Three-index conditions on a few orbitals: 1-chlorobutadiene (C₄H₅Cl), (10e, 9o)

The model geometry is planar Cs, with these bond lengths in Å: C1–C2 1.33; C2–C3 1.44; C3–C4 1.33; C4–Cl 1.72; C1–H1 1.08; C1–H2 1.08; C2–H3 1.08; C3–H4 1.08; C4–H5 1.08. Angles: C3–C2–C1 123°, C4–C3–C2 123°, Cl–C4–C3 123°, H3–C2–C1 120°, H1–C1–C2 122°, H2–C1–C2 122°, H4–C3–C2 117°, H5–C4–C3 123°. Dihedrals: C4–C3–C2–C1 180°, Cl–C4–C3–C2 180°, C3–C2–C1–H1 0°. H is the Coulomb Hamiltonian of 10 electrons in the 9 natural orbitals of a ¹A′ CASSCF/def2-SVP solution, with 18 inner orbitals (17 a′, 1 a″) kept full. This finite model is defined by its integrals in double precision, and its lower bounds say nothing about the continuum.

Orbitals (Cs labels; main atomic weights):
1 (a″): Cl 3pπ
2 (a′): σ(C3–C4); C3 2p 38%, C4 2p 31%, C4 2s 17%
3 (a′): σ(C4–Cl); Cl 3p 60%, C4 2p 30%
4 (a″): π(C–C); C3 2p 39%, C2 2p 25%, C4 2p 25%
5 (a″): π(C1–C2, C3–C4); C1 2p 39%, C4 2p 25%, C2 2p 24%
6 (a″): π*(C1–C2, C3–C4); C1 2p 37%, C4 2p 26%, C2 2p 22%
7 (a″): π*(C–C); C3 2p 37%, C2 2p 28%, C4 2p 21%
8 (a′): σ*(C4–Cl); Cl 3p 34%, C4 2p 28%, C4 2s 23%
9 (a′): σ*(C3–C4); C4 2p 33%, C3 2p 24%, C3 2s 23%

The determinant Φ with occupations |222220000⟩ lies at −613.5759 hartree. E is H's lowest singlet eigenvalue, in millihartree (mEh) from there, and −E will be called the correlation energy. On which orbitals must T1 and T2′ be imposed to mend the DQG lower bound?

Energy bounds are rounded outwards (lower ones down, upper ones up). The gaps and percentages that follow come from the printed numbers.

⟨H⟩ is linear in the one- and two-electron density matrices (the moments), so its minimum under conditions that every state obeys is a lower bound, here certified in interval arithmetic. The minimizing moments are called the optimum. With annihilators a, occupations n = a†a and their total N, ⟨B†B⟩ ≥ 0 for any linear combination B of monomials aa (D), a†a† (Q) or a†a (G). For aaa (T1) or a†aa (T2), the three-electron terms cancel in ⟨B†B + BB†⟩ ≥ 0. T2′ is ⟨B†B + CC†⟩ ≥ 0, where C is of type a†aa and B adds single annihilators to it. The moments are spin-invariant, and obey the sum rules ⟨X(N − 10)⟩ = ⟨XS_z⟩ = 0 for X = 1 or a†a.

Full CI (2,676 ¹A′ functions) gives a state Ψ with the leading weights |222220000⟩ 0.900, |222202000⟩ 0.028, |222111100⟩ 0.026, |220220020⟩ 0.0083, |222020200⟩ 0.0052, |222022000⟩ 0.0051 and occupations 1.997, 1.983, 1.974, 1.942, 1.897, 0.107, 0.056, 0.028, 0.016. Ψ proves E ≤ −107.128 and is numerically exact, so a lower bound's gap to that is its own slack. DQG gives E ≥ −115.69 in 1.5 s, a gap of 8.562 mEh, or 8.0% of the correlation energy.

Restricted to k orbitals, T1 and T2′ are matrices with one row for each operator, or k(2k² − k + 1) spin-adapted rows. The DQG optimum, with (uncertified) occupations 1.995, 1.981, 1.970, 1.938, 1.886, 0.119, 0.062, 0.031, 0.018, violates them by over 10⁻⁵ on 1 of the 36 pairs, 26 of the 84 triples and 95 of the 126 quadruples of orbitals. An eigenvalue is the least value of a condition's mean square over B with coefficients of norm 1. Each line below adds the conditions on one of the most violated sets to DQG, or on all sets of a size at once, as separate matrices.
orbitals | rows | lowest eigenvalue | E ≥ | DQG gap closed
{2,7} | 14 | −0.00026 | −115.69 | 0%
{4,5,7} | 48 | −0.0045 | −115.39 | 3.5%
{4,6,7} | 48 | −0.0037 | −115.44 | 2.9%
{5,6,7} | 48 | −0.0034 | −115.42 | 3.2%
{4,5,6,7} | 116 | −0.0081 | −114.52 | 14%
{1,4,5,7} | 116 | −0.0048 | −115.35 | 4.0%
{2,4,5,7} | 116 | −0.0048 | −115.37 | 3.7%
{4,5,7,9} | 116 | −0.0047 | −115.35 | 4.0%
all pairs | 504 | – | −115.69 | 0%
all triples | 4032 | – | −114.90 | 9.2%

Now grow the best of those quadruples, 4 [π(C–C)], 5 [π(C1–C2, C3–C4)], 6 [π*(C1–C2, C3–C4)] and 7 [π*(C–C)], by adding each time the orbital that exposes the lowest eigenvalue. The DQG optimum violates T1 on the set. Take B₁ = a₆↑a₄↓a₄↑ and B₂ = a₇↑a₅↑a₄↓ (braces are anticommutators).
rounded mean of | Ψ | DQG
{B₁†, B₁} = n₄↑n₄↓n₆↑ + (1−n₄↑)(1−n₄↓)(1−n₆↑) = 1 − n₄↑ − n₄↓ − n₆↑ + n₄↑n₄↓ + n₄↑n₆↑ + n₄↓n₆↑ | 0.0374 | 0.0473
{B₂†, B₂} = n₄↓n₅↑n₇↑ + (1−n₄↓)(1−n₅↑)(1−n₇↑) | 0.0119 | 0.0041
{B₁†, B₂} = −[n₄↓ + (1−n₄↓)]a†₄↑a†₆↑a₇↑a₅↑ = −a†₄↑a†₆↑a₇↑a₅↑ | −0.0172 | −0.0164
In the last column the cross term's size exceeds the Cauchy–Schwarz limit √(0.0473×0.0041) = 0.0139. For B = B₁ + 3B₂, ⟨B†B + BB†⟩ = 0.0473 + 9×0.0041 − 6×0.0164 = −0.0142, against 0.0413 in Ψ.
The DQG optimum violates T2′ on the set. Take B₁ = a†₄↓a₇↑a₅↑, B₂ = a†₅↓a₇↑a₄↑ and B₃ = a†₅↓a₇↑a₅↑.
rounded mean of | Ψ | DQG
{B₁†, B₁} = (1−n₄↓)n₅↑n₇↑ + n₄↓(1−n₅↑)(1−n₇↑) = n₄↓ − n₄↓n₅↑ − n₄↓n₇↑ + n₅↑n₇↑ | 0.0370 | 0.0472
{B₂†, B₂} = n₄↑(1−n₅↓)n₇↑ + (1−n₄↑)n₅↓(1−n₇↑) | 0.0119 | 0.0076
{B₃†, B₃} = n₅↑(1−n₅↓)n₇↑ + (1−n₅↑)n₅↓(1−n₇↑) | 0.0116 | 0.0066
{B₁†, B₂} = −[n₇↑ + (1−n₇↑)]a†₅↑a†₅↓a₄↓a₄↑ = −a†₅↑a†₅↓a₄↓a₄↑ | −0.0159 | −0.0199
{B₁†, B₃} = −[n₅↑n₇↑ − (1−n₅↑)(1−n₇↑)]a†₅↓a₄↓ = (1 − n₅↑ − n₇↑)a†₅↓a₄↓ | 0.0061 | 0.0033
{B₂†, B₃} = [(1−n₅↓)n₇↑ − n₅↓(1−n₇↑)]a†₄↑a₅↑ = −(n₅↓ − n₇↑)a†₄↑a₅↑ | 0.0028 | 0.0029
For B = B₁ + 2B₂ − B₃, the last column gives ⟨B†B + BB†⟩ = 0.0472 + 4×0.0076 + 0.0066 − 4×0.0199 − 2×0.0033 − 4×0.0029 = −0.0136, against 0.0092 in Ψ. With 116 rows on {4,5,6,7} (1.2 s), E ≥ −114.52: 14% of the DQG gap is closed.

Adding orbital 1, 2, 3, 8 or 9 would expose an eigenvalue of −0.0015, −0.0050, −0.00077, −0.0011 or −0.0042, so 2 [σ(C3–C4)] is next. The previous optimum violates T1 on the enlarged set. Take B₁ = a₆↓a₄↑a₂↑, B₂ = a₇↓a₅↑a₂↑, B₃ = a₆↓a₅↑a₂↑ and B₄ = a₇↓a₄↑a₂↑.
rounded mean of | Ψ | optimum
{B₁†, B₁} = n₂↑n₄↑n₆↓ + (1−n₂↑)(1−n₄↑)(1−n₆↓) = 1 − n₂↑ − n₄↑ − n₆↓ + n₂↑n₄↑ + n₂↑n₆↓ + n₄↑n₆↓ | 0.04068 | 0.04584
{B₂†, B₂} = n₂↑n₅↑n₇↓ + (1−n₂↑)(1−n₅↑)(1−n₇↓) | 0.01629 | 0.01704
{B₃†, B₃} = n₂↑n₅↑n₆↓ + (1−n₂↑)(1−n₅↑)(1−n₆↓) | 0.01327 | 0.01170
{B₄†, B₄} = n₂↑n₄↑n₇↓ + (1−n₂↑)(1−n₄↑)(1−n₇↓) | 0.01165 | 0.00874
{B₁†, B₂} = [n₂↑ + (1−n₂↑)]a†₄↑a†₆↓a₇↓a₅↑ = a†₄↑a†₆↓a₇↓a₅↑ | 0.02153 | 0.02478
{B₁†, B₃} = [n₂↑n₆↓ − (1−n₂↑)(1−n₆↓)]a†₄↑a₅↑ = −(1 − n₂↑ − n₆↓)a†₄↑a₅↑ | 0.00355 | 0.00014
{B₁†, B₄} = [n₂↑n₄↑ − (1−n₂↑)(1−n₄↑)]a†₆↓a₇↓ = −(1 − n₂↑ − n₄↑)a†₆↓a₇↓ | 0.00374 | 0.00088
{B₂†, B₃} = [n₂↑n₅↑ − (1−n₂↑)(1−n₅↑)]a†₇↓a₆↓ = −(1 − n₂↑ − n₅↑)a†₇↓a₆↓ | −0.00369 | −0.00603
{B₂†, B₄} = [n₂↑n₇↓ − (1−n₂↑)(1−n₇↓)]a†₅↑a₄↑ = −(1 − n₂↑ − n₇↓)a†₅↑a₄↑ | −0.00029 | −0.00117
{B₃†, B₄} = [n₂↑ + (1−n₂↑)]a†₅↑a†₆↓a₇↓a₄↑ = a†₅↑a†₆↓a₇↓a₄↑ | 0.00980 | 0.00824
For B = B₁ − 2B₂ − 2B₃ + B₄, the last column gives ⟨B†B + BB†⟩ = 0.04584 + 4×0.01704 + 4×0.01170 + 0.00874 − 4×0.02478 − 4×0.00014 + 2×0.00088 − 8×0.00603 + 4×0.00117 − 4×0.00824 = −0.00490, against 0.01017 in Ψ.
The previous optimum violates T2′ on the enlarged set. Take B₁ = a†₄↓a₇↑a₄↑, B₂ = a†₅↓a₇↑a₅↑ and B₃ = a†₂↓a₇↑a₂↑.
rounded mean of | Ψ | optimum
{B₁†, B₁} = n₄↑(1−n₄↓)n₇↑ + (1−n₄↑)n₄↓(1−n₇↑) = n₄↓ − n₄↑n₄↓ + n₄↑n₇↑ − n₄↓n₇↑ | 0.01851 | 0.01845
{B₂†, B₂} = n₅↑(1−n₅↓)n₇↑ + (1−n₅↑)n₅↓(1−n₇↑) | 0.01158 | 0.00946
{B₃†, B₃} = n₂↑(1−n₂↓)n₇↑ + (1−n₂↑)n₂↓(1−n₇↑) | 0.00567 | 0.00680
{B₁†, B₂} = [n₇↑ + (1−n₇↑)]a†₄↑a†₅↓a₅↑a₄↓ = a†₄↑a†₅↓a₅↑a₄↓ | −0.01266 | −0.01174
{B₁†, B₃} = [n₇↑ + (1−n₇↑)]a†₂↓a†₄↑a₄↓a₂↑ = a†₂↓a†₄↑a₄↓a₂↑ | −0.00150 | −0.00254
{B₂†, B₃} = [n₇↑ + (1−n₇↑)]a†₂↓a†₅↑a₅↓a₂↑ = a†₂↓a†₅↑a₅↓a₂↑ | −0.00111 | −0.00240
For B = 2B₁ + 3B₂ + 2B₃, the last column gives ⟨B†B + BB†⟩ = 4×0.01845 + 9×0.00946 + 4×0.00680 − 12×0.01174 − 8×0.00254 − 12×0.00240 = −0.00386, against 0.02370 in Ψ. With 230 rows on {2,4,5,6,7} (1.5 s), E ≥ −114.38: 15% of the DQG gap is closed.

Adding orbital 1, 3, 8 or 9 would expose an eigenvalue of −0.0021, −0.0026, −0.0026 or −0.0014, so 8 [σ*(C4–Cl)] is next. The previous optimum violates T1 on the enlarged set. Take B₁ = a₈↑a₅↑a₂↑, B₂ = a₆↑a₅↑a₄↑, B₃ = a₇↑a₅↑a₄↑ and B₄ = a₇↑a₆↑a₄↑, with {B₁†, B₄} = 0.
rounded mean of | Ψ | optimum
{B₁†, B₁} = n₂↑n₅↑n₈↑ + (1−n₂↑)(1−n₅↑)(1−n₈↑) = 1 − n₂↑ − n₅↑ − n₈↑ + n₂↑n₅↑ + n₂↑n₈↑ + n₅↑n₈↑ | 0.012065 | 0.009283
{B₂†, B₂} = n₄↑n₅↑n₆↑ + (1−n₄↑)(1−n₅↑)(1−n₆↑) | 0.001309 | 0.002088
{B₃†, B₃} = n₄↑n₅↑n₇↑ + (1−n₄↑)(1−n₅↑)(1−n₇↑) | 0.001015 | 0.000914
{B₄†, B₄} = n₄↑n₆↑n₇↑ + (1−n₄↑)(1−n₆↑)(1−n₇↑) | 0.000738 | 0.000703
{B₁†, B₂} = [n₅↑ + (1−n₅↑)]a†₂↑a†₈↑a₆↑a₄↑ = a†₂↑a†₈↑a₆↑a₄↑ | 0.000221 | 0.000699
{B₁†, B₃} = [n₅↑ + (1−n₅↑)]a†₂↑a†₈↑a₇↑a₄↑ = a†₂↑a†₈↑a₇↑a₄↑ | −0.000226 | 0.000109
{B₂†, B₃} = [n₄↑n₅↑ − (1−n₄↑)(1−n₅↑)]a†₆↑a₇↑ = −(1 − n₄↑ − n₅↑)a†₆↑a₇↑ | −0.001090 | −0.001345
{B₂†, B₄} = −[n₄↑n₆↑ − (1−n₄↑)(1−n₆↑)]a†₅↑a₇↑ = (1 − n₄↑ − n₆↑)a†₅↑a₇↑ | 0.000080 | 0.000278
{B₃†, B₄} = [n₄↑n₇↑ − (1−n₄↑)(1−n₇↑)]a†₅↑a₆↑ = −(1 − n₄↑ − n₇↑)a†₅↑a₆↑ | −0.000017 | −0.000032
For B = B₁ − 8B₂ − 12B₃ + 3B₄, the last column gives ⟨B†B + BB†⟩ = 0.009283 + 64×0.002088 + 144×0.000914 + 9×0.000703 − 16×0.000699 − 24×0.000109 − 192×0.001345 − 48×0.000278 + 72×0.000032 = −0.002222, against 0.038635 in Ψ. With 402 rows on {2,4,5,6,7,8} (2.0 s), E ≥ −114.18: 18% of the DQG gap is closed.

Adding orbital 1, 3 or 9 would expose an eigenvalue of −0.0024, −0.0055 or −0.0031, so 3 [σ(C4–Cl)] is next. The previous optimum violates T1 on the enlarged set. Take B₁ = a₈↑a₃↓a₃↑ and B₂ = a₈↑a₃↑a₂↓.
rounded mean of | Ψ | optimum
{B₁†, B₁} = n₃↑n₃↓n₈↑ + (1−n₃↑)(1−n₃↓)(1−n₈↑) = 1 − n₃↑ − n₃↓ − n₈↑ + n₃↑n₃↓ + n₃↑n₈↑ + n₃↓n₈↑ | 0.00206 | 0.00150
{B₂†, B₂} = n₂↓n₃↑n₈↑ + (1−n₂↓)(1−n₃↑)(1−n₈↑) | 0.00154 | 0.00049
{B₁†, B₂} = −[n₃↑n₈↑ − (1−n₃↑)(1−n₈↑)]a†₃↓a₂↓ = (1 − n₃↑ − n₈↑)a†₃↓a₂↓ | −0.00048 | −0.00110
In the last column the cross term's size exceeds the Cauchy–Schwarz limit √(0.00150×0.00049) = 0.00086. For B = B₁ + 2B₂, ⟨B†B + BB†⟩ = 0.00150 + 4×0.00049 − 4×0.00110 = −0.00094, against 0.00630 in Ψ.
The previous optimum violates T2′ on the enlarged set. Take B₁ = a†₇↓a₈↓a₈↑ and B₂ = a†₄↑a₈↑a₃↑.
rounded mean of | Ψ | optimum
{B₁†, B₁} = (1−n₇↓)n₈↑n₈↓ + n₇↓(1−n₈↑)(1−n₈↓) = n₇↓ − n₇↓n₈↑ − n₇↓n₈↓ + n₈↑n₈↓ | 0.0361 | 0.0360
{B₂†, B₂} = n₃↑(1−n₄↑)n₈↑ + (1−n₃↑)n₄↑(1−n₈↑) | 0.0017 | 0.0000
{B₁†, B₂} = −[n₈↑ + (1−n₈↑)]a†₄↑a†₈↓a₇↓a₃↑ = −a†₄↑a†₈↓a₇↓a₃↑ | −0.0028 | −0.0042
In the last column B₂ has a mean square of about zero, which by Cauchy–Schwarz leaves no room for such a cross term. For B = B₁ + 6B₂, ⟨B†B + BB†⟩ = 0.0360 + 36×0.0000 − 12×0.0042 = −0.0144, against 0.0637 in Ψ. With 644 rows on {2,3,4,5,6,7,8} (4.0 s), E ≥ −112.70: 35% of the DQG gap is closed.

Adding orbital 1 or 9 would expose an eigenvalue of −0.0028 or −0.0042, so 9 [σ*(C3–C4)] is next. With 968 rows on {2,3,4,5,6,7,8,9} (9.8 s), E ≥ −109.14: 77% of the DQG gap is closed.

Orbital 1 [Cl 3pπ] comes last. With 1,386 rows on {1,2,3,4,5,6,7,8,9} (26 s), E ≥ −107.391: 97% of the DQG gap is closed, and 0.263 mEh (0.25% of the correlation energy) is left.

So 8 of the 9 orbitals, with 70% of the rows, bring 79% of what all 9 gain.